The ground-state spin of Cr₆Cu as a ring of 7

Sites 1…6 are Cr³⁺ (s = 3/2); site 7 is Cu²⁺ (s = 1/2). H = Σ J Sᵢ·Sⱼ over 7 bonds (model values, cm⁻¹):
J = 20 on 1–7, 6–7
J = 12 on 1–2, 2–3, 3–4, 4–5, 5–6
Without diagonalizing, which total spin from 1/2 to 19/2 has the least energy E(S)? M is the total Sᶻ.

Bounds are rounded outwards (lower ones down, upper ones up) unless marked “about”. Differences and the percentage come from the printed bounds.

Lieb–Mattis fails on the loop 1–2–3–4–5–6–7–1, with its 7 antiferromagnetic bonds. A best collinear state turns 2, 4, 6 down and frustrates 1–7, for an energy −165 + 2×15 = −135 and |M| = 1/2.

S(A) sums the spins on the sites A, and a ⊗ b → c gives the sizes of two spins and of their sum. In a coupled state Sᵢ acts as gᵢS(A) (projection theorem), with g = 1 at first. Joining A to B adds the energy K times the product S(A)·S(B), where K = Σ J gᵢgⱼ over the bonds between them:
  Align S(4,6) to 3: g = 1/2.
  S₁ with S₇, 3/2 ⊗ 1/2 → 1: product (2 − 3.75 − 0.75)/2 = −1.25, K = 20, energy −25; g scales by (3.75 − 1.25)/2 = 5/4 and −1/4.
  S(1,7) with S₂, 1 ⊗ 3/2 → 1/2: product (0.75 − 2 − 3.75)/2 = −2.5, K = 12×(5/4) = 15, energy −37.5; g scales by (2 − 2.5)/0.75 = −2/3 and 5/3.
  S(1,2,7) with S₃, 1/2 ⊗ 3/2 → 1: product (2 − 0.75 − 3.75)/2 = −1.25, K = 12×(5/3) = 20, energy −25; g scales by (0.75 − 1.25)/2 = −1/4 and 5/4.
  S(1,2,3,7) with S₅, 1 ⊗ 3/2 → 5/2: product (8.75 − 2 − 3.75)/2 = 1.5, K = 0, energy 0; g scales by (2 + 1.5)/8.75 = 2/5 and 3/5.
  S(1,2,3,5,7) with S(4,6), 5/2 ⊗ 3 → 1/2: product (0.75 − 8.75 − 12)/2 = −10, K = 12×(1/2)×(1/2) + 2×12×(1/2)×(3/5) + 20×(−1/60)×(1/2) = 301/30, energy −301/3.
So min E ≤ −2×25 − 37.5 − 301/3 = −1127/6, with S = 1/2. A matrix-product state certifies E(1/2) ≤ −202.17. Any sector with a lower bound above that is out.

Split H − 48M into solvable pieces, whose minima add up to a lower bound. M′ is a piece's own M:
  12 S₁·S₂ − 24M′ is least at 3/2 ⊗ 3/2 → 1: 12×(−2.75) − 24×1 = −57; likewise S₅·S₆
  12 S₁·S₇ − 24M′ is least at 3/2 ⊗ 1/2 → 1: 12×(−1.25) − 24×1 = −39; likewise S₆·S₇
  12 S₂·S₃ − 24M′ is least at 3/2 ⊗ 3/2 → 1: 12×(−2.75) − 24×1 = −57; likewise S₄·S₅
  12 S₃·S₄ − 24M′ is least at 3/2 ⊗ 3/2 → 1: 12×(−2.75) − 24×1 = −57
  8 S₇·S(1,6) is least at 1/2 ⊗ 3 → 5/2: 8×(−2) = −16
Bonds in several pieces get their full J: 12 + 8 = 20 on 1–7 (and bonds equivalent by symmetry). The pieces' fields total 2×24 = 48 on every site. The sum is −2×57 − 2×39 − 2×57 − 57 − 16 = −379, so at M = S, E(S) ≥ −379 + 48S. That reaches −202.17 at S ≈ 3.68, and excludes S ≥ 9/2.

A moment bound minimizes ⟨H⟩ requiring only ⟨O†O⟩ ≥ 0 for spin polynomials O of a given degree (at degree 3, scalars and vectors on connected sites), and that S² acts as S(S+1) in the moments used. Optimality adds two facts about a sector's lowest state: ⟨[H, Sᵢ·Sⱼ×Sₖ]⟩ = 0, and ⟨[O, [H, O]]⟩ ≥ 0 for O = Σ c Sᵢ·Sⱼ. Certified bounds on E(S) (costs are for S = 1/2), with a dash where one wasn't run:
S | multiplets | degree 1 (12 moments, <0.1 s) ≥ | degree 2 (123, 0.1 s) ≥ | + optimality (123, 0.3 s) ≥ | + degree 3 (315, 0.5 s) ≥ | trial ≤
1/2 | 124 | −263.62 | −204.10 | −203.49 | −202.49 | −202.17
3/2 | 210 | −258.84 | −199.48 | −198.82 | −197.41 | −196.56
5/2 | 240 | −243.24 | −184.37 | – | – | –
7/2 | 216 | −218.89 | −159.62 | – | – | –
The spins not listed are already excluded.

Degree 1 removes none; degree 2 removes S = 3/2, 5/2 and 7/2. E(1/2) is enclosed to 0.32 cm⁻¹ (0.16% of 202.17). So the ground state has S = 1/2, as the collinear state suggests. The lowest level of another spin lies between −197.41 + 202.17 = 4.76 and −196.56 + 202.49 = 5.93 cm⁻¹ higher. In H − hM, no higher spin crosses before h = 4.76 cm⁻¹, about 5.1 T at g = 2 (0.9337 cm⁻¹ per tesla).

Uncertified, symmetrized ⟨Sᵢ·Sⱼ⟩ at S = 1/2 in the last relaxation (trial state in brackets), for one bond of each symmetry class: −3.06 (−3.06) on 1–2, −0.82 (−0.82) on 1–7, −2.52 (−2.51) on 2–3, −2.97 (−2.97) on 3–4.